Raising a lower bound with T1 and T2 operators, a few at a time: 4 electrons in 4 orbitals of fulminic acid with its C–N bond stretched to 1.55 Å

Fulminic acid (CHNO, SMILES C#[N+][O-]), with its C–N bond stretched from 1.15 to 1.55 Å. It lies along z. Bond lengths in Å: N–O 1.18. We keep 4 electrons in 4 localized RHF/cc-pVDZ orbitals, and freeze the other 18. Filled in the mean field: 1 = πx(C–N), 2 = πy(C–N). Empty: 3 = πy*(C–N–O), 4 = πx*(C–N–O).

Let a_p and b_p remove an up and a down electron from orbital p, and E_pq = a_p†a_q + b_p†b_q. Then H = Σ h_pq E_pq + ½ Σ (pq|rs) (E_pq E_rs − δ_qr E_ps) is defined by these rounded integrals, with h_pq = h_qp and (pq|rs) = (qp|rs) = (rs|pq). Any others are set to zero. That can drop small repulsion integrals, apart from their mean field, which we add to h. With that and the rounding, this H is only a model of the active space. Energies are in millihartree.
h11 = −1758, h22 = −1758, h33 = −1476, h44 = −1476, h14 = 86, h23 = 86
(11|11) = 463, (11|22) = 428, (11|33) = 420, (11|44) = 450, (22|22) = 463, (22|33) = 450, (22|44) = 420, (33|33) = 477, (33|44) = 444, (44|44) = 477
(12|12) = 18, (13|13) = 13, (14|14) = 147, (23|23) = 147, (24|24) = 13, (34|34) = 17
(11|14) = −31, (11|23) = −28, (22|14) = −28, (22|23) = −31, (33|14) = −46, (33|23) = −51, (44|14) = −51, (44|23) = −46
(12|34) = 15, (13|24) = 13, (13|34) = −2, (14|23) = 121, (24|34) = −2

E₀ is the lowest energy of this finite-basis H for 4 electrons with total spin 0. ⟨H⟩ is linear in the moments γ_pq = ⟨E_pq⟩ and Γ(pq|rs) = ⟨E_pq E_rs⟩ − δ_qr γ_ps, the spin-free one- and two-electron reduced density matrices (RDMs). As H is real, we can take the state to be real, with γ_pq = γ_qp and Γ(pq|rs) = Γ(rs|pq) = Γ(qp|sr). Minimizing ⟨H⟩ over all values of the moments that meet a chosen set of necessary conditions is a semidefinite program, and gives a lower bound (the variational 2-RDM method, or bootstrap).

Our operators are the excitations E_pq, the triplet excitations M_pq = √6 b_p†a_q, the singlet pairs S_pq = b_q a_p + b_p a_q, the triplet pairs T_pq = √6 a_q a_p, the hole pairs S† and T†, and c_p = √2 a_p and c†. The square roots only clear fractions. Averaging a state over all directions of its spin leaves γ and Γ unchanged, so we always do so, for trial states too. Then γ and Γ determine the averages of our operators' products, through ⟨a_p†a_q⟩ = γ_pq/2, ⟨a_p†b_r†b_s a_q⟩ = [2Γ(pq|rs) + Γ(ps|rq)]/6 and ⟨a_p†a_r†a_s a_q⟩ = [Γ(pq|rs) − Γ(ps|rq)]/6, and the same with a and b exchanged.

The N-representability conditions that we impose are:
- Sum rules, two for the number of electrons and one for the total spin: Σ γ_pp = 4, Σ_r Γ(pq|rr) = 3γ_pq and Σ_r Γ(pr|rq) = 0.
- The square O†O has ⟨O†O⟩ ≥ 0 for every real combination O of the operators in a chosen basis, so that their moment matrix ⟨A†B⟩ is positive semidefinite. It has a block for each type of operator, and the constant 1 counts as type E. Complete blocks give the P (S, T), Q (S†, T†) and G (E, M) conditions.

For a cubic operator O, the three-body terms cancel in the anticommutator {O†, O} = O†O + OO†, which we take as its square. So ⟨{O†, O}⟩ ≥ 0 is one more condition on the same moments (Erdahl). Cubic operators in the basis get blocks of their own, with entries ⟨{A†, B}⟩. The blocks Ec and Ma hold the products E_pq c_r (spin 1/2) and M_pq a_r (spin 3/2), and if complete they give the T2 condition. Sc and Ta hold S_pq c_r (spin 1/2) and T_pq a_r (spin 3/2), and give T1. Not all are independent, as S_pq c_r + S_qr c_p + S_rp c_q = 0.

This H is small enough to diagonalize, so we do that first. To make a trial state, we take the main kets of the exact lowest state, and optimize and round their amplitudes. This trial state, which we don't normalize, gives an upper bound. In its kets, pq creates the singlet pair a_p†b_q† + a_q†b_p†, and pp creates a_p†b_p†.
ψ = 500|11 22⟩ − 91|11 33⟩ − 91|22 44⟩ + 36|33 44⟩ − 32|14 23⟩ + 23|12 34⟩ − 13|11 44⟩ − 13|22 33⟩ − 3|14 33⟩ − 3|23 44⟩
Its energy is U ≈ −4526.483, and its correlation energy, counted from its first ket, is 96. The orbitals hold 1.90, 1.90, 0.10 and 0.10 electrons. By the gap we mean U minus the lower bound, and by a gain or loss a rise or fall of the lower bound. We also use E₀ to judge our progress and decide when to stop.

We start with every linear and quadratic operator in the basis. The bound is then −4531.15.

At each step we look for single operators or small groups that would rule out the current minimizer, and shortlist them, mainly by cheap estimates that use ψ. We try each candidate by solving again, and keep the one that raises the bound most per operator. Those that we show or work through are picked afterwards: the winner, and a sample that favours large gains and violations. Choices are made before rounding, and ties or very near ties are broken arbitrarily. Gains, losses and computed bounds follow from the rounded gaps, so a very small gain or loss shows as zero. Moments, matrix entries, weights and other diagnostics are each rounded from unrounded values, so they can disagree in the last digits, or show as zero when small. Numbers are computed in floating point unless they are called proved. Proved bounds are rounded outwards, and the windows between them come from the printed numbers, as do percentages. By the minimizer we mean the optimal moments, taken near their analytic centre if they aren't unique.

The dual solution is a certificate: it writes ⟨H⟩ as the bound plus nonnegative terms, such as weighted squares. A term's slack is its value in ψ, so the slacks add up to the gap and show where the bound, or ψ, falls short. In a tight certificate, an operator's square can therefore have a large weight only if the operator nearly annihilates ψ. A certificate's split into squares isn't unique, so squares that we quote in different places can come from different splits. If a square averages to −v at the minimizer, forcing it up to zero should raise the bound by about kv²/2, where k is its stiffness. A new operator often gains more than that, since it allows other squares too. One extra solve gives the stiffness of every square: 1/k = gᵀ(∇²Φ)⁻¹g, where g is the gradient of that average with respect to the independent moments, and Φ = −μ Σ log det is the interior-point solver's barrier, summed over the blocks and scalar inequalities, at the central path's point with μ = gap/200.

Step 1. The gap is 4.67. We try 23 candidates, and show 12.
Slack in each block or other part of the certificate, leaving out any that rounds to zero: E 4.06, M 0.07, S 0.21, S† 0.21, T 0.06, T† 0.06.
(a) The minimizer has Γ(13|31) = −0.114 (−0.092 in ψ; coefficient 13 in ⟨H⟩, counting every term with this moment) and γ11 = 1.884 (1.897 in ψ). For A = E13c2,
⟨{A†, A}⟩ = 2γ11 − Γ(11|22) + 2Γ(13|31) + Γ(22|33) = −0.009
So O = A has ⟨{O†, O}⟩ = −0.0090, against 0.0061 in ψ.
Adding E13c2 would give the enlarged matrix the lowest eigenvalue −0.0094, whose eigenvector's square has stiffness 1400, which suggests a gain of 0.06. It gains 0.14.
(b) The minimizer has Γ(14|32) = 0.142 (0.114 in ψ; coefficient 242 in ⟨H⟩) and Γ(11|22) = 3.59 (3.64 in ψ). For A = S14c2 and B = S11c3,
⟨{A†, A}⟩ = 4 − 2γ11 − 2γ22 − 2γ44 + Γ(11|22) + 2Γ(11|44) + 2Γ(14|41) + Γ(22|44) = 0.128
⟨{A†, B}⟩ = 2Γ(14|32) = 0.284, ⟨{B†, B}⟩ = 8 − 8γ11 − 4γ33 + 4Γ(11|11) + 4Γ(11|33) = 0.571
So O = A − 0.5B has ⟨{O†, O}⟩ = −0.013, against 0.0003 in ψ.
Adding S11c3 and S14c2 would give eigenvalue −0.011 and stiffness 5400, so we expect 0.33. They gain 0.50, though neither helps alone.
(c) The minimizer has Γ(14|32) = 0.142 (0.114 in ψ; coefficient 242 in ⟨H⟩) and Γ(44|44) = 0.078 (0.070 in ψ). For A = M43a4 and B = M12a4,
⟨{A†, A}⟩ = 3γ44 − Γ(33|44) − 2Γ(34|43) − 3Γ(44|44) = 0.042
⟨{A†, B}⟩ = −Γ(12|34) − 2Γ(14|32) = −0.157, ⟨{B†, B}⟩ = 3γ11 − 2Γ(11|22) − 2Γ(11|44) − Γ(12|21) − Γ(14|41) + Γ(22|44) − Γ(24|42) = 0.43
So O = A + 0.4B has ⟨{O†, O}⟩ = −0.015, against 0.0009 in ψ.
Adding M12a4 and M43a4 would give eigenvalue −0.014 and stiffness 2600, so we expect 0.25. They gain 0.63, though neither helps alone.
Gains from other candidates: E31c4 → 0.14; E42c3 → 0.14; M11a2 and M32a3 → 0.16; M21a2 and M32a4 → 0.63; M21a2 and M41a4 → 0.16; M21a3 and M33a4 → 0.63; S13c4 → 0.13; S23c4 and S33c1 → 0.50; S24c3 → 0.13.
We keep M12a4 and M43a4.

Step 2. The gap is 4.04. We try 24 candidates, and show 9.
Terms with most slack, taking at most one from each block: the square of E23 + 0.81 E14 + 0.34 E32 + 0.33 E41 + … with weight 175 has 2.1; the square of M24 − 0.91 M13 − 0.1 M31 + 0.1 M42 + … with weight 16 has 0.7.
The minimizer has Γ(13|31) = −0.110 (−0.092 in ψ; coefficient 13 in ⟨H⟩) and γ11 = 1.888 (1.897 in ψ). For A = M11a4 and B = M33a4,
⟨{A†, A}⟩ = 3γ11 − 3Γ(11|11) − Γ(11|44) − 2Γ(14|41) = 0.018
⟨{A†, B}⟩ = −Γ(11|33) − 2Γ(13|31) = 0.044, ⟨{B†, B}⟩ = 3γ33 − 3Γ(33|33) − Γ(33|44) − 2Γ(34|43) = 0.048
So O = A − 0.7B has ⟨{O†, O}⟩ = −0.020, against 0.0001 in ψ.
Adding M11a4 and M33a4 would give eigenvalue −0.013 and stiffness 1700, so we expect 0.14. They gain 0.23, though neither helps alone.
Other candidates:
add | lowest eigenvector of the enlarged matrix | eigenvalue −v | eigenvector's square in ψ | k | kv²/2 | gain
E13c2 | E13c2 | −0.0038 | 0.0061 | 2500 | 0.02 | 0.02
M21a4 | 0.9 M21a4 − 0.4 M43a4 − 0.05 M12a4 | −0.015 | 0.0003 | 1200 | 0.14 | 0.40
M31a4 | 0.8 M43a4 + 0.5 M31a4 + 0.3 M12a4 | −0.0030 | 0.0025 | 880 | <0.01 | 0.01
M42a3 | M42a3 | −0.0037 | 0.0073 | 1500 | 0.01 | 0.01
S11c4, S13c2 | 0.9 S13c2 + 0.5 S11c4 | −0.013 | 0.0004 | 2600 | 0.22 | 0.27
S12c3, S23c1 | 0.8 S12c3 + 0.7 S23c1 | −0.0045 | 0.00004 | 15000 | 0.15 | 0.23
S13c4, S33c2 | 0.9 S13c4 + 0.5 S33c2 | −0.012 | 0.0004 | 2700 | 0.19 | 0.26
S14c2, S22c3 | S22c3 − 0.3 S14c2 | −0.018 | <0.0001 | 700 | 0.11 | 0.44
We keep M21a4, which takes two electrons from πx(C–N) and πx*(C–N–O) and puts one into πy(C–N). Since M21a4 puts an electron into the nearly full πy(C–N), and its adjoint puts an electron into the nearly full πx(C–N), both nearly annihilate ψ, and its square averages to only 0.0073 there. The new certificate has M21a4 in the square of M21a4 − 0.16 M43a4 + 0.07 M12a4, with weight 59, and its cross terms with M21a4 supply 19 of the coefficient 30 of Γ(12|43) in ⟨H⟩.

Step 3. The gap is 3.64. We try 36 candidates, and show 11.
(a) The minimizer has Γ(14|32) = 0.137 (0.114 in ψ; coefficient 242 in ⟨H⟩) and γ44 = 0.112 (0.103 in ψ). For A = S14c3, B = S44c2 and C = S44c3,
⟨{A†, A}⟩ = 4 − 2γ11 − 2γ33 − 2γ44 + Γ(11|33) + 2Γ(11|44) + 2Γ(14|41) + Γ(33|44) = 0.135
⟨{A†, B}⟩ = 2Γ(14|32) = 0.274, ⟨{B†, B}⟩ = 8 − 4γ22 − 8γ44 + 4Γ(22|44) + 4Γ(44|44) = 0.529
⟨{A†, C}⟩ = −4γ14 + 2Γ(14|33) + 4Γ(14|44) = 0.15, ⟨{B†, C}⟩ = −4γ23 + 4Γ(23|44) = −0.02, ⟨{C†, C}⟩ = 8 − 4γ33 − 8γ44 + 4Γ(33|44) + 4Γ(44|44) = 7.13
So O = A − 0.5B − 0.02C has ⟨{O†, O}⟩ = −0.010, against 0.0033 in ψ.
Adding S14c3, S44c2 and S44c3 would give eigenvalue −0.0091 and stiffness 1500, so we expect 0.06. They gain 0.04, though none of them helps alone.
(b) The minimizer has Γ(14|32) = 0.137 (0.114 in ψ; coefficient 242 in ⟨H⟩) and Γ(11|22) = 3.60 (3.64 in ψ). For A = S23c1 and B = S22c4,
⟨{A†, A}⟩ = 4 − 2γ11 − 2γ22 − 2γ33 + Γ(11|22) + Γ(11|33) + 2Γ(22|33) + 2Γ(23|32) = 0.130
⟨{A†, B}⟩ = 2Γ(14|32) = 0.274, ⟨{B†, B}⟩ = 8 − 8γ22 − 4γ44 + 4Γ(22|22) + 4Γ(22|44) = 0.534
So O = A − 0.5B has ⟨{O†, O}⟩ = −0.011, against 0.0003 in ψ.
Adding S22c4 and S23c1 would give eigenvalue −0.0091 and stiffness 2400, so we expect 0.10. They gain 0.05, though neither helps alone.
(c) The minimizer has Γ(11|22) = 3.60 (3.64 in ψ). For A = S12c3 and B = S22c4,
⟨{A†, A}⟩ = 4 − 2γ11 − 2γ22 − 2γ33 + 2Γ(11|22) + Γ(11|33) + 2Γ(12|21) + Γ(22|33) = 0.0969
⟨{A†, B}⟩ = 2Γ(12|34) = −0.2322, ⟨{B†, B}⟩ = 8 − 8γ22 − 4γ44 + 4Γ(22|22) + 4Γ(22|44) = 0.534
So O = A + 0.4B has ⟨{O†, O}⟩ = −0.0034, against 0.00039 in ψ.
Adding S12c3 and S22c4 would give eigenvalue −0.0034 and stiffness 7300, so we expect 0.04. They gain 0.03, though neither helps alone.
Gains from other candidates: M11a3 → 0.06; M13a4 → 0.03; M22a3 → 0.06; M41a2 → 0.01; M41a3 → 0.00; S13c4 → 0.01; S14c3 and S44c2 → 0.02; S23c4 and S33c1 → 0.05.
We keep M11a3, which takes two electrons from πx(C–N) and πy*(C–N–O) and puts one into πx(C–N).

Step 4. The gap is 3.58. We try 33 candidates, and show 10.
The minimizer has Γ(14|32) = 0.136 (0.114 in ψ; coefficient 242 in ⟨H⟩). For A = M43a4, B = M12a4 and C = M42a4,
⟨{A†, A}⟩ = 3γ44 − Γ(33|44) − 2Γ(34|43) − 3Γ(44|44) = 0.06339
⟨{A†, B}⟩ = −Γ(12|34) − 2Γ(14|32) = −0.15778, ⟨{B†, B}⟩ = 3γ11 − 2Γ(11|22) − 2Γ(11|44) − Γ(12|21) − Γ(14|41) + Γ(22|44) − Γ(24|42) = 0.3927
⟨{A†, C}⟩ = −Γ(23|44) − 2Γ(24|43) = −0.0031, ⟨{B†, C}⟩ = 3γ14 − Γ(12|24) − 2Γ(14|22) − 3Γ(14|44) = −0.016, ⟨{C†, C}⟩ = 3γ44 − Γ(22|44) − 2Γ(24|42) − 3Γ(44|44) = 0.16
So O = A + 0.4B + 0.06C has ⟨{O†, O}⟩ = −0.00057, against 0.0017 in ψ.
Adding M42a4 would give eigenvalue −0.00062 and stiffness 13000, so we expect less than 0.01. It gains 0.01.
Other candidates:
add | eigenvector | −v | in ψ | k | kv²/2 | gain
M11a4, M33a4 | 0.8 M11a4 − 0.5 M33a4 | −0.0078 | 0.00018 | 1600 | 0.05 | 0.07
M13a4 | 0.7 M43a4 + 0.6 M12a4 + 0.5 M11a3 + 0.03 M13a4 + … | −0.0041 | 0.0053 | 1900 | 0.02 | 0.04
M21a3, M33a4 | 0.9 M33a4 − 0.4 M21a3 | −0.0067 | 0.00053 | 5500 | 0.12 | 0.12
S12c3, S23c1 | 0.8 S12c3 + 0.7 S23c1 | −0.0027 | 0.00010 | 14000 | 0.05 | 0.07
S13c2 | S13c2 | −0.0028 | 0.0012 | 2600 | 0.01 | 0.02
S13c2, S23c1 | S13c2 + 0.1 S23c1 | −0.0047 | 0.00006 | 4400 | 0.05 | 0.07
S13c4 | S13c4 | −0.0011 | 0.0012 | 2600 | <0.01 | 0.01
S22c4, S23c1 | 0.9 S23c1 − 0.5 S22c4 | −0.0045 | 0.00044 | 9500 | 0.10 | 0.11
S23c4, S33c1 | 0.9 S23c4 − 0.5 S33c1 | −0.0035 | 0.00047 | 10000 | 0.06 | 0.07
We keep M21a3 and M33a4.

Step 5. The gap is 3.46. We try 41 candidates, and show 6.
Slack by part: E 1.96, M 0.52, S 0.08, S† 0.82, Ma 0.08.
Gains from some candidates: M11a4, M21a2 and M41a4 → 0.00; M31a3 → 0.00; M31a4 and M41a3 → 0.00; M41a2 → 0.02; S11c4 and S23c1 → 0.00; S24c3 and S33c1 → 0.00.
A larger group can help where its members can't. So when progress is slow, we may also add many of a block's operators at once, and repeatedly drop those that the certificate needs least. Of the groups along the way that are small enough for one step (never over 14) and keep over 15% of the gain that the pruning starts with, we take the one that gains most per operator. Blocks that are hardly violated or lack fewer than four operators are left out. A dash means that the operators added gain too little to be worth pruning, or that pruning left no such group.
block | lowest eigenvalue if complete | missing operators | gain from all | group left by pruning | its gain | per operator
Ec | −0.021 | 64 | 1.82 | E13c4, E14c3, E22c2, E23c3, E32c3, E33c2, E42c4, E43c1 | 0.51 | 0.064
Ma | −0.0024 | 18 | 0.05 | – | – | –
Sc | −0.0027 | 24 | 0.05 | – | – | –
We keep E13c4, E14c3, E22c2, E23c3, E32c3, E33c2, E42c4 and E43c1.

Step 6. The gap is 2.953. We try 45 candidates, and show 10.
Terms with most slack: the square of E14 + 0.82 E23 + 0.33 E41 + 0.33 E32 + … with weight 135 has 1.5; the square of E32c3 + 0.79 E42c4 − 0.69 E43c1 − 0.53 E33c2 + … with weight 29 has 0.7.
The minimizer has Γ(22|22) = 1.854 (1.863 in ψ) and γ33 = 0.112 (0.103 in ψ). For A = S22c3, B = S14c2 and C = S44c3,
⟨{A†, A}⟩ = 8 − 8γ22 − 4γ33 + 4Γ(22|22) + 4Γ(22|33) = 0.0167
⟨{A†, B}⟩ = −2Γ(12|43) − 2Γ(13|42) = 0.0454, ⟨{B†, B}⟩ = 4 − 2γ11 − 2γ22 − 2γ44 + Γ(11|22) + 2Γ(11|44) + 2Γ(14|41) + Γ(22|44) = 0.124
⟨{A†, C}⟩ = 4Γ(24|24) = −0.149, ⟨{B†, C}⟩ = 2Γ(14|23) = −0.73, ⟨{C†, C}⟩ = 8 − 4γ33 − 8γ44 + 4Γ(33|44) + 4Γ(44|44) = 7.16
So O = A − 0.6B − 0.04C has ⟨{O†, O}⟩ = −0.0048, against 0.0054 in ψ.
Adding S14c2, S22c3 and S44c3 would give eigenvalue −0.0037 and stiffness 3700, so we expect 0.025. They gain 0.052, though none of them helps alone.
Other candidates:
add | eigenvector | −v | in ψ | k | kv²/2 | gain
E11c2 | 0.6 E42c4 + 0.5 E32c3 − 0.4 E43c1 − 0.1 E11c2 + … | −0.0026 | 0.0045 | 38000 | 0.13 | 0.181
E31c4 | 0.6 E31c4 − 0.4 E32c3 − 0.4 E42c4 + 0.3 E43c1 + … | −0.0022 | 0.0065 | 5500 | 0.013 | 0.050
E41c3 | 0.7 E42c4 + 0.4 E41c3 − 0.4 E33c2 − 0.3 E43c1 + … | −0.0031 | 0.0052 | 25000 | 0.12 | 0.166
M11a2 | 0.8 M11a3 + 0.4 M12a4 + 0.3 M21a4 − 0.1 M11a2 + … | −0.00086 | 0.00075 | 5400 | 0.002 | 0.009
M21a2 | 0.9 M33a4 − 0.3 M21a3 + 0.09 M21a2 | −0.00049 | 0.00084 | 5100 | 0.001 | 0.003
M31a2 | 0.9 M33a4 − 0.3 M21a3 − 0.013 M31a2 | −0.00038 | 0.00058 | 6400 | <0.001 | 0.003
M31a3 | 0.9 M33a4 − 0.3 M21a3 − 0.07 M31a3 | −0.00069 | 0.0011 | 4400 | 0.001 | 0.004
M31a3, M42a3 | 0.7 M33a4 + 0.6 M42a3 − 0.3 M21a3 − 0.2 M31a3 | −0.0090 | 0.0011 | 490 | 0.020 | 0.016
M41a2 | 0.9 M21a4 − 0.3 M43a4 − 0.2 M11a3 + 0.04 M41a2 + … | −0.0032 | 0.0033 | 4700 | 0.024 | 0.060
We keep E11c2, which takes two electrons from πx(C–N) and πy(C–N) and puts one into πx(C–N). To see why E22c2 and E11c2 go together, note that E22c2|11 22⟩ = 0.5 E11c2|11 22⟩. So this ket of ψ is annihilated by E22c2 − 0.5 E11c2. Its square averages to 0.14 in ψ, against 1.9 for E22c2 alone. The new certificate has E11c2 in the square of E32c3 + 0.94 E42c4 − 0.66 E43c1 + 0.42 E22c2 − 0.14 E11c2 + …, with weight 42.

Step 7. The gap is 2.772. We try 43 candidates, and show 5.
Gains from some candidates: E33c3 → 0.125; M11a2 → 0.008; M31a3 and M42a3 → 0.017; M32a4 → 0.002; M32a4 and M42a3 → 0.021.
We again try pruning whole blocks.
block | lowest eigenvalue if complete | missing operators | gain from all | group left by pruning | its gain | per operator
Ec | −0.025 | 55 | 1.137 | E11c4, E14c1, E22c3, E22c4, E23c2, E24c2, E31c2, E32c1, E33c4, E34c3, E41c1, E41c2, E42c2, E44c4 | 0.456 | 0.033
Ma | −0.014 | 18 | 0.096 | – | – | –
Sc | −0.016 | 24 | 0.096 | – | – | –
We keep E33c3, which takes two electrons from πy*(C–N–O) and puts one into πy*(C–N–O).

Step 8. The gap is 2.647. We try 36 candidates, and show 6.
The minimizer has Γ(11|23) = −0.07 (0.00 in ψ; coefficient −56 in ⟨H⟩). For A = M11a3, B = M11a2, C = M32a3 and D = M12a4,
⟨{A†, A}⟩ = 3γ11 − 3Γ(11|11) − Γ(11|33) − 2Γ(13|31) = 0.143
⟨{A†, B}⟩ = −Γ(11|23) − 2Γ(12|31) = −0.001, ⟨{B†, B}⟩ = 3γ11 − 3Γ(11|11) − Γ(11|22) − 2Γ(12|21) = 0.052
⟨{A†, C}⟩ = −Γ(11|23) − 2Γ(12|31) = −0.001, ⟨{B†, C}⟩ = Γ(11|33) + 2Γ(13|31) = −0.033, ⟨{C†, C}⟩ = 3γ33 − Γ(22|33) − 2Γ(23|32) − 3Γ(33|33) = 0.025
⟨{A†, D}⟩ = Γ(12|34) − Γ(14|32) = −0.239, ⟨{B†, D}⟩ = 3Γ(11|14) + Γ(12|24) − Γ(14|22) = 0.029, ⟨{C†, D}⟩ = −2Γ(13|34) − Γ(14|33) = 0.005, ⟨{D†, D}⟩ = 3γ11 − 2Γ(11|22) − 2Γ(11|44) − Γ(12|21) − Γ(14|41) + Γ(22|44) − Γ(24|42) = 0.399
So O = A − 0.7B − 0.7C + 0.6D has ⟨{O†, O}⟩ = −0.021, against 0.0016 in ψ.
Adding M11a2 and M32a3 would give eigenvalue −0.011 and stiffness 260, so we expect 0.016. They gain 0.029, and separately they gain 0.019 and 0.001.
Other candidates:
add | eigenvector | −v | in ψ | k | kv²/2 | gain
E13c1, E21c1, E24c4 | 0.6 E32c3 − 0.5 E33c2 + 0.3 E23c3 − 0.3 E43c1 + … | −0.0046 | 0.0079 | 5000 | 0.053 | 0.240
E41c2 | 0.6 E32c3 + 0.5 E42c4 − 0.4 E43c1 + 0.008 E41c2 + … | −0.00026 | 0.0054 | 290000 | 0.010 | 0.025
E44c3 | 0.6 E32c3 + 0.5 E42c4 − 0.4 E43c1 − 0.09 E44c3 + … | −0.0023 | 0.0074 | 15000 | 0.040 | 0.095
M11a2 | 0.7 M11a3 + 0.5 M12a4 + 0.4 M43a4 − 0.3 M11a2 + … | −0.0048 | 0.0029 | 980 | 0.011 | 0.019
S14c3, S24c1, S44c2 | 0.7 S24c1 + 0.6 S14c3 − 0.3 S44c2 | −0.0090 | 0.00059 | 530 | 0.021 | 0.010
We keep E44c3, which takes two electrons from πy*(C–N–O) and πx*(C–N–O) and puts one into πx*(C–N–O).

Step 9. The gap is 2.552. We try 35 candidates, and show 6.
add | eigenvector | −v | in ψ | k | kv²/2 | gain
E24c4 | 0.6 E42c4 + 0.5 E32c3 − 0.4 E43c1 + 0.03 E24c4 + … | −0.0012 | 0.0027 | 55000 | 0.040 | 0.071
E24c4, E34c1 | 0.6 E33c2 − 0.5 E32c3 + 0.3 E34c1 − 0.3 E23c3 + … | −0.0027 | 0.0050 | 5400 | 0.020 | 0.174
M11a2, M32a3 | 0.6 M11a3 − 0.4 M32a3 + 0.4 M12a4 − 0.4 M11a2 + … | −0.011 | 0.0005 | 260 | 0.016 | 0.025
M12a3 | M12a3 + 0.2 M21a3 + … | −0.0045 | 0.00023 | 1400 | 0.014 | 0.013
M32a3 | 0.8 M43a4 + 0.4 M12a4 + 0.3 M11a3 − 0.3 M32a3 + … | −0.0025 | 0.0025 | 1200 | 0.004 | 0.009
S14c3, S33c2 | 0.9 S33c2 − 0.3 S14c3 | −0.0065 | 0.00013 | 960 | 0.020 | 0.018
We keep E24c4 and E34c1.

Step 10. The gap is 2.378. We try 49 candidates, and show 10.
add | eigenvector | −v | in ψ | k | kv²/2 | gain
E11c3 | 0.6 E32c3 − 0.5 E33c2 + 0.3 E23c3 + 0.021 E11c3 + … | −0.0031 | 0.0093 | 5200 | 0.025 | 0.064
E22c3 | 0.6 E32c3 − 0.5 E33c2 + 0.3 E23c3 + 0.021 E22c3 + … | −0.0031 | 0.0095 | 4900 | 0.024 | 0.062
E41c3 | 0.6 E33c2 − 0.4 E42c4 − 0.4 E41c3 − 0.3 E23c3 + … | −0.0026 | 0.0053 | 12000 | 0.041 | 0.040
M11a2 | 0.6 M11a3 + 0.6 M21a4 + 0.4 M12a4 − 0.2 M11a2 + … | −0.0030 | 0.0026 | 970 | 0.004 | 0.016
M11a2, M31a4 | 0.7 M31a4 + 0.4 M11a3 + 0.4 M12a4 − 0.3 M11a2 + … | −0.013 | 0.0003 | 220 | 0.019 | 0.045
M31a4 | 0.7 M31a4 + 0.5 M43a4 + 0.4 M11a3 + 0.4 M12a4 + … | −0.0067 | 0.0041 | 160 | 0.004 | 0.002
M41a3 | 0.9 M11a3 + 0.4 M12a4 − 0.3 M43a4 + 0.04 M41a3 + … | −0.00060 | 0.00068 | 27000 | 0.005 | 0.012
S11c4, S22c4 | S11c4 − 0.1 S22c4 | −0.0027 | 0.00009 | 1100 | 0.004 | 0.004
S14c3, S33c2 | S33c2 − 0.3 S14c3 | −0.0039 | 0.00011 | 1400 | 0.011 | 0.012
S24c1, S33c2 | 0.8 S24c1 + 0.7 S33c2 | −0.0027 | 0.0054 | 370 | 0.001 | 0.001
We keep E11c3, which takes two electrons from πx(C–N) and πy*(C–N–O) and puts one into πx(C–N).

Step 11. The gap is 2.314. We try 46 candidates, and show 10.
Slack by part: E 1.31, M 0.12, S 0.13, S† 0.21, Ec 0.54.
add | eigenvector | −v | in ψ | k | kv²/2 | gain
E21c1 | 0.6 E21c1 + 0.6 E34c1 − 0.3 E33c2 − 0.2 E22c2 + … | −0.0021 | 0.0013 | 16000 | 0.035 | 0.059
E41c3 | 0.6 E33c2 − 0.5 E42c4 − 0.3 E41c3 − 0.3 E23c3 + … | −0.0023 | 0.0055 | 12000 | 0.032 | 0.027
E44c2 | 0.7 E22c2 + 0.4 E33c2 − 0.4 E44c2 − 0.3 E11c2 + … | −0.0019 | 0.00026 | 23000 | 0.042 | 0.048
M12a3 | M12a3 + 0.1 M33a4 + 0.09 M21a3 | −0.0055 | 0.00008 | 2100 | 0.032 | 0.029
M31a4 | 0.7 M31a4 + 0.4 M43a4 + 0.4 M11a3 + 0.3 M12a4 + … | −0.0082 | 0.0046 | 170 | 0.006 | 0.007
M32a3 | 0.9 M21a4 − 0.4 M11a3 − 0.3 M43a4 + 0.1 M32a3 + … | −0.00047 | 0.00069 | 12000 | 0.001 | 0.005
M42a4 | 0.7 M21a4 − 0.6 M43a4 + 0.4 M11a3 − 0.05 M42a4 + … | −0.00031 | 0.00051 | 19000 | 0.001 | 0.003
S11c4, S33c4 | S11c4 + 0.025 S33c4 | −0.0027 | 0.0042 | 1100 | 0.004 | 0.005
S13c4, S33c2 | 0.9 S33c2 + 0.4 S13c4 | −0.00032 | 0.0061 | 1600 | <0.001 | 0.000
S14c3, S33c2 | S33c2 − 0.3 S14c3 | −0.0070 | 0.00016 | 1400 | 0.034 | 0.030
We keep E21c1, which takes two electrons from πx(C–N) and puts one into πy(C–N).

Step 12. The gap is 2.255. We try 49 candidates, and show 6.
add | eigenvector | −v | in ψ | k | kv²/2 | gain
E41c3 | 0.5 E33c2 − 0.5 E42c4 − 0.4 E41c3 − 0.3 E23c3 + … | −0.0029 | 0.0060 | 13000 | 0.055 | 0.044
M11a2 | 0.7 M21a4 − 0.5 M43a4 + 0.4 M11a3 − 0.2 M11a2 + … | −0.0025 | 0.0023 | 1100 | 0.003 | 0.008
M11a2, M31a4 | 0.7 M31a4 + 0.4 M11a3 + 0.3 M12a4 − 0.3 M11a2 + … | −0.011 | 0.0007 | 160 | 0.010 | 0.020
M31a4 | 0.7 M31a4 + 0.5 M43a4 + 0.3 M11a3 + 0.3 M12a4 + … | −0.0068 | 0.0043 | 140 | 0.003 | 0.005
M32a3 | 0.8 M21a4 − 0.5 M43a4 + 0.3 M32a3 − 0.2 M11a3 + … | −0.0013 | 0.0020 | 2800 | 0.002 | 0.007
M41a3, M42a4 | 0.6 M21a4 − 0.6 M42a4 − 0.4 M43a4 − 0.3 M41a3 + … | −0.010 | 0.0004 | 250 | 0.013 | 0.008
We keep E41c3, which takes two electrons from πx(C–N) and πy*(C–N–O) and puts one into πx*(C–N–O).

Step 13. The gap is 2.211. We try 51 candidates, and show 6.
add | eigenvector | −v | in ψ | k | kv²/2 | gain
E12c1 | 0.5 E33c2 + 0.5 E12c1 + 0.4 E43c1 + 0.3 E22c2 + … | −0.00090 | 0.0021 | 36000 | 0.015 | 0.034
E24c1 | 0.5 E24c1 − 0.5 E34c1 − 0.4 E21c1 + 0.3 E33c2 + … | −0.0051 | 0.0042 | 1200 | 0.016 | 0.016
M31a4 | 0.7 M31a4 + 0.5 M43a4 + 0.4 M11a3 + 0.4 M12a4 + … | −0.016 | 0.0051 | 100 | 0.013 | 0.007
S11c3, S14c2, S33c2 | 0.7 S14c2 − 0.7 S33c2 − 0.3 S11c3 | −0.016 | 0.0058 | 98 | 0.013 | 0.004
S24c1, S33c2, S44c2 | 0.8 S33c2 + 0.6 S24c1 − 0.08 S44c2 | −0.013 | 0.0010 | 230 | 0.019 | 0.010
S33c2, S34c1 | S33c2 + 0.3 S34c1 | −0.0020 | 0.00007 | 1200 | 0.002 | 0.004
We keep E12c1, which takes two electrons from πx(C–N) and πy(C–N) and puts one into πx(C–N). Note that E22c2|11 22⟩ = −E12c1|11 22⟩. So this ket of ψ is annihilated by E22c2 + E12c1. Its square averages to 0.19 in ψ, against 1.9 for E22c2 alone. The new certificate has E12c1 in the square of E12c1 + 0.76 E22c2 + 0.66 E33c2 + 0.14 E21c1 + …, with weight 25, and its cross terms with E12c1 supply 6.9 of the coefficient 18 of Γ(12|12) in ⟨H⟩.

Step 14. The gap is 2.177. We try 48 candidates, and show 10.
Terms with most slack: the square of E14 + 0.72 E23 + 0.31 E41 + 0.3 E32 + … with weight 129 has 1.2; the square of E32c3 + 0.98 E42c4 − 0.74 E43c1 + 0.52 E23c3 + … with weight 41 has 0.7.
add | eigenvector | −v | in ψ | k | kv²/2 | gain
E14c2, E23c2, E31c4 | 0.5 E31c4 + 0.4 E23c2 + 0.4 E34c1 − 0.3 E14c2 + … | −0.0089 | 0.0027 | 430 | 0.017 | 0.029
E31c4 | 0.5 E31c4 + 0.5 E42c4 + 0.4 E32c3 + 0.3 E34c1 + … | −0.00086 | 0.0023 | 11000 | 0.004 | 0.011
E44c2 | 0.4 E43c1 + 0.4 E44c2 − 0.4 E22c2 − 0.3 E41c3 + … | −0.0020 | 0.0036 | 16000 | 0.032 | 0.036
M11a2 | 0.8 M21a4 − 0.4 M43a4 + 0.3 M11a3 − 0.2 M11a2 + … | −0.0015 | 0.0015 | 1200 | 0.001 | 0.001
M31a4 | 0.7 M31a4 + 0.5 M43a4 + 0.3 M11a3 + 0.3 M12a4 + … | −0.014 | 0.0053 | 93 | 0.009 | 0.004
M41a2 | M21a4 − 0.3 M43a4 − 0.1 M11a3 + 0.011 M41a2 + … | −0.00025 | 0.00035 | 35000 | 0.001 | 0.003
S11c3, S14c2, S33c2 | 0.7 S14c2 − 0.7 S33c2 − 0.3 S11c3 | −0.013 | 0.0060 | 93 | 0.008 | 0.003
S11c4, S23c4, S44c1 | 0.8 S44c1 − 0.5 S11c4 − 0.3 S23c4 | −0.0090 | 0.0037 | 340 | 0.014 | 0.012
S24c1, S33c2, S44c2 | 0.8 S33c2 + 0.6 S24c1 − 0.09 S44c2 | −0.012 | 0.0009 | 220 | 0.016 | 0.007
S33c2, S44c2 | S33c2 − 0.1 S44c2 | −0.00039 | 0.00013 | 1900 | <0.001 | 0.000
We keep E44c2, which takes two electrons from πy(C–N) and πx*(C–N–O) and puts one into πx*(C–N–O).

At step 3 we also tried adding many operators at once and pruning them, but got no better small group. With 24 operators added, the bound is −4528.624 and the gap is 2.141. We stop here, after trying two more steps and undoing them, because they gain little per operator. The first one's best candidate, E32c2, would gain only 0.023. Adding many operators at once and pruning them gives no better small group.

To judge what completing one block would gain, we can add up kv²/2 over the negative eigenvectors that it would have at the last minimizer:
block | lowest eigenvalue | Σ kv²/2 | gain
Ec | −0.016 | 0.40 | 0.506
Ma | −0.021 | 0.055 | 0.046
Sc | −0.025 | 0.050 | 0.046
Ta | 0 | 0 | 0.000
Completing every cubic block would leave a gap of 1.635.

To see which of the first 13 choices still matter, we take each out of the final basis in turn:
operators | gain when added | loss if removed now
M12a4, M43a4 | 0.63 | 0.006
M21a4 | 0.40 | 0.006
M11a3 | 0.06 | 0.006
M21a3, M33a4 | 0.12 | 0.000
E13c4, E14c3, E22c2, E23c3, E32c3, E33c2, E42c4, E43c1 | 0.51 | 1.32
E11c2 | 0.181 | 0.074
E33c3 | 0.125 | 0.255
E44c3 | 0.095 | 0.153
E24c4, E34c1 | 0.174 | 0.274
E11c3 | 0.064 | 0.102
E21c1 | 0.059 | 0.076
E41c3 | 0.044 | 0.051
E12c1 | 0.034 | 0.057

The sum-of-squares certificate for the conditions that we chose, rounded to rational numbers and verified in exact arithmetic, proves E₀ ≥ −4528.625. These are some of its main squares:
weight | operator | slack
132 | E14 + 0.69 E23 + 0.3 E41 + 0.3 E32 + … | 1.16
28 | S44 + 0.2 S11 + 0.19 S33 − 0.09 S14 + … | 0.14
57 | E32c3 + 0.78 E42c4 + 0.59 E22c2 − 0.56 E43c1 + … | 0.52
27 | E33c2 + 0.74 E12c1 + 0.66 E22c2 + 0.62 E43c1 + … | 0.19
8.5 | M43a4 − 0.88 M21a4 − 0.78 M11a3 − 0.21 M12a4 | 0.004
0.80 | E22c2 − 0.79 E44c2 − 0.65 E11c2 − 0.58 E43c1 + … | 0.004
Note that S44|22 44⟩ = S11|11 22⟩. These kets have amplitudes −91 and 500 in ψ, so they cancel in S44 + 0.18 S11. Its square averages to 0.0083 in ψ, against 0.14 for S44 alone.

With the trial state, we have proved −4528.625 ≤ E₀ ≤ −4526.483, a window of 2.142, or 2.2% of ψ's correlation energy. Our earlier diagonalization gave E₀ ≈ −4526.570, so the lower bound is off by 2.055 and the upper by 0.087.